Bounds on the lowest ²A₂″ and ⁴E″ levels of H₆³⁺ (triangular prism, R = 1.25 bohr)

Three electrons move in the continuum around fixed nuclei: a right triangular prism with every edge R has H(1), H(2) and H(3) at its base, and H(4), H(5) and H(6) above them in that order, where R = 1.25. In atomic units Ĥ = h₁ + h₂ + h₃ + 1/r₁₂ + 1/r₁₃ + 1/r₂₃, with h = −∇²/2 − 1/r_H(1) − 1/r_H(2) − 1/r_H(3) − 1/r_H(4) − 1/r_H(5) − 1/r_H(6). Energies omit the nuclear repulsion, 9·1/1.25 + 6·1/1.768 ≈ 10.594. The point group is D3h, with H(1) at (0.72, 0, −0.63) and the others placed by symmetry. In each of the sectors ²A₂″ (transforming like z) and ⁴E″ (transforming like xz), the levels are E₀ ≤ E₁ ≤ …, with each multiplet counted once. Enclose E₀.

Bounds are rounded outwards (lower ones and ρ down, upper ones up). Percentage gaps come from the printed numbers.

The simplest bound unites the centres. With the hydrogen-like g_A = −∇²/2 − 6/r_A, h = (1/6)g_H(1) + (1/6)g_H(2) + (1/6)g_H(3) + (1/6)g_H(4) + (1/6)g_H(5) + (1/6)g_H(6), so dropping the repulsion and filling each g's shells gives at least −40.5 for doublets (1s² 2s) and −27 for quartets (1s 2s 2p). The states of h below −0.86 are counted by the eigenvalues above 1 of its Birman–Schwinger kernel. Expanding that in 1710 Sturmians, with a bound on the rest, shows that eigenvalue number 30 is at most 0.936, so there are only 29: 6×a₁′ + 4×a₂″ + 6×e′ + 3×e″ + a₂′. Gaussian orbitals |i⟩ approximate those, and 2×a₁′ + e″ + e′ more allow for correlation. Bounds on their residuals prove h ≥ Σ eᵢ|i⟩⟨i| − 0.86(1 − P), where P projects on all 35. These are the main ones used below, with their radius about the centre of charge and their e:

orbital | √⟨r²⟩ | e
1a₁′ | 1.02 | −4.615
1a₂″ | 1.35 | −3.342
1e′ | 1.40 | −3.136
2a₁′ | 2.21 | −2.127
1e″ | 1.9 | −2.046
2e′ | 2.1 | −1.829
2a₂″ | 2.9 | −1.600
3e′ | 2.9 | −1.539
3a₂″ | 3.2 | −1.131
4a₂″ | 4.9 | −0.945

Without repulsion a configuration has its bare energy, the sum of its e. Bazley's projection restores part of the repulsion: by Cauchy–Schwarz, 1/r₁₂ is at least the operator that is (Q r₁₂ Q)⁻¹ on a set Q of orbital pairs and 0 elsewhere. One use of it is to split Ĥ into pairs, as half the sum of hᵢ + hⱼ + 2/rᵢⱼ. Each term is then above −6.792 (³A₂″) as a triplet and −7.611 (¹A₁′) as a singlet. That gives (3/4)(−6.792 − 7.611) ≥ −10.803 for doublets, which have on average 3/2 pairs of each kind, and (3/2)(−6.792) ≥ −10.188 for quartets, whose three pairs are all triplets. With the three projected repulsions kept together, a state with an electron outside P is only known to lie above the other two electrons' bound plus that electron's −0.86. That is a ceiling on the bounds, at −8.383 − 0.86 = −9.243 for doublets and −7.363 − 0.86 = −8.223 for quartets. With all pairs in Q, the sectors with the lowest bounds are:

sector | lowest configuration | bare | configurations | E₀ ≥
²A₂″ | (1a₁′)² 1a₂″ | −4.615 − 4.615 − 3.342 = −12.572 | 1260 | −10.441
²E′ | (1a₁′)² 1e′ | −4.615 − 4.615 − 3.136 = −12.366 | 2455 | −10.262
²A₁′ | (1a₁′)² 2a₁′ | −4.615 − 4.615 − 2.127 = −11.357 | 1337 | −9.581
²E″ | (1a₁′)² 1e″ | −4.615 − 4.615 − 2.046 = −11.276 | 2308 | −9.427
²A₂′ | 1a₁′ (1e′)² | −4.615 − 3.136 − 3.136 = −10.887 | 1113 | ceiling
⁴E″ | 1a₁′ 1a₂″ 1e′ | −4.615 − 3.342 − 3.136 = −11.093 | 1084 | −9.341
⁴A₂′ | 1a₁′ (1e′)² | −4.615 − 3.136 − 3.136 = −10.887 | 554 | −9.153
⁴A₂″ | 1a₁′ 1a₂″ 2a₁′ | −4.615 − 3.342 − 2.127 = −10.084 | 564 | −8.599
⁴E′ | 1a₁′ 1a₂″ 1e″ | −4.615 − 3.342 − 2.046 = −10.003 | 1094 | −8.445
⁴A₁′ | 1a₁′ 1e′ 2e′ | −4.615 − 3.136 − 1.829 = −9.580 | 547 | −8.242

The next bare energies in ²A₂″ are (1a₁′)² 2a₂″ at −10.830, (1a₁′)² 3a₂″ at −10.361 and (1a₁′)² 4a₂″ at −10.175. The next bare energies in ⁴E″ are 1a₁′ 1e′ 1e″ at −9.797, 1a₁′ 1a₂″ 2e′ at −9.786 and 1a₁′ 1a₂″ 3e′ at −9.496. With Q limited to pairs of the lowest orbitals (48 s in all), the ceiling and the first two levels' bounds are:

orbitals | ²A₂″ ceiling | E₀ ≥ | E₁ ≥ | ⁴E″ ceiling | E₀ ≥ | E₁ ≥
2 | −9.325 | −10.596 | −10.066 | −8.612 | −10.542 | −9.799
4 | −9.302 | −10.572 | −10.043 | −8.265 | −9.444 | −9.246
5 | −9.280 | −10.543 | −10.021 | −8.252 | −9.426 | −9.235
8 | −9.278 | −10.511 | −10.019 | −8.243 | −9.401 | −9.213
13 | −9.271 | −10.492 | −9.543 | −8.237 | −9.376 | −8.511
19 | −9.266 | −10.483 | −9.352 | −8.234 | −9.371 | −8.423
29 | −9.262 | −10.472 | −9.270 | −8.231 | −9.360 | −8.325
32 | −9.246 | −10.450 | −9.249 | −8.224 | −9.350 | −8.317
35 | −9.243 | −10.441 | ceiling | −8.223 | −9.341 | −8.311

For a normalized ψ of K symmetrized correlated Gaussians, λ = ⟨Ĥ⟩ is an upper bound and r = (Ĥ − λ)ψ is the residual. If λ < ρ ≤ E₁, then (Ĥ − E₀)(Ĥ − ρ) ≥ 0, which gives Temple's E₀ ≥ λ − ‖r‖²/(ρ − λ). Even with half its kinetic energy, h is certified to stay above −5.4. So with T the electrons' kinetic energy and any s > 0, Ĥ + c ≥ (T + s)/2 for c = 16.2 + s/2. Dividing the product by Ĥ + c discounts the residual's short wavelengths, and gives the weighted bound E₀ ≥ λ − μ(ρ + c)/(ρ − λ) for a certified μ ≥ 2⟨r|(T + s)⁻¹|r⟩. Both norms are rounded up far enough to cover the rounding of λ.

²A₂″ has ρ = −9.243, s = 2 and c = 17.2:

K | λ | ‖r‖² | μ | Temple's bound | weighted bound | seconds
1 | −10.198 | 3.21 | 0.277 | −13.56 | −12.506 | 0.5
2 | −10.284 | 2.52 | 0.138 | −12.71 | −11.339 | 1.2
4 | −10.320 | 1.56 | 0.0644 | −11.77 | −10.796 | 2.7
8 | −10.343 | 0.892 | 0.0245 | −11.154 | −10.521 | 7.3
16 | −10.3527 | 0.517 | 0.00780 | −10.819 | −10.4087 | 21
32 | −10.3549 | 0.387 | 0.00252 | −10.703 | −10.3730 | 78

In the last row ρ − λ = 1.1119, so the weighted bound subtracts 0.00252·7.957/1.1119 ≤ 0.0181.

⁴E″ has ρ = −8.311, s = 2 and c = 17.2:

K | λ | ‖r‖² | μ | Temple's bound | weighted bound | seconds
1 | −9.112 | 2.77 | 0.284 | −12.58 | −12.264 | 0.5
2 | −9.228 | 2.15 | 0.122 | −11.58 | −10.411 | 1.1
4 | −9.267 | 1.36 | 0.0554 | −10.69 | −9.783 | 2.8
8 | −9.282 | 1.22 | 0.0288 | −10.54 | −9.546 | 8.8
16 | −9.292 | 0.740 | 0.0118 | −10.047 | −9.399 | 25
32 | −9.2959 | 0.468 | 0.00423 | −9.772 | −9.3341 | 87

In the last row ρ − λ = 0.9849, so the weighted bound subtracts 0.00423·8.889/0.9849 ≤ 0.0382.

Here are the lower bounds together. In brackets is each one's gap to the best upper bound, relative to the ionization energy (the ion's ground energy, from a separate trial function, less this level's upper bound: −8.343 + 10.354 = 2.011 for ²A₂″) and the mean electron repulsion (1.702 for ⁴E″).

method | ²A₂″ | ⁴E″
united centres | −40.5 (1499%) | −27 (1040%)
bare | −12.572 (110%) | −11.093 (106%)
pairs | −10.803 (22%) | −10.188 (52%)
Bazley, 35 orbitals | −10.441 (4.3%) | −9.341 (2.6%)
Temple | −10.703 (17%) | −9.772 (28%)
weighted | −10.3730 (0.90%) | −9.3341 (2.2%)
E₀ ∈ | [−10.3730, −10.3549] | [−9.3341, −9.2959]

⁴E″ − ²A₂″ is in [1.0208, 1.0771], and the first row whose bound on ⁴E″ proves that order is "pairs". Adding at least 10.594 for the centres puts ²A₂″ above 0.221, at least 1.721 above separated ground-state H + H + H + H⁺ + H⁺ + H⁺ (−1/2 − 1/2 − 1/2 = −1.5). Adding at least 10.594 for the centres puts ⁴E″ above 1.259, at least 2.759 above separated ground-state H + H + H + H⁺ + H⁺ + H⁺. The lowest doublet is ²A₂″, as the same methods give ²E′ ≥ −10.262, ²A₁′ ≥ −9.581, ²E″ ≥ −9.427 and at least −9.243 in every other sector. The lowest quartet is ⁴E″, as the same methods give ⁴A₂′ ≥ −9.153, ⁴A₂″ ≥ −8.599, ⁴E′ ≥ −8.445 and at least −8.242 in every other sector. The last trial functions have these means, which are not bounds (Σ runs over the electrons or their pairs, and equivalent centres are averaged):

state | kinetic energy | r₁₂ | Σ1/rᵢⱼ | Σ1/r_H(1)
²A₂″ | 3.460 | 1.79 | 2.048 | 2.644
⁴E″ | 4.046 | 2.01 | 1.702 | 2.507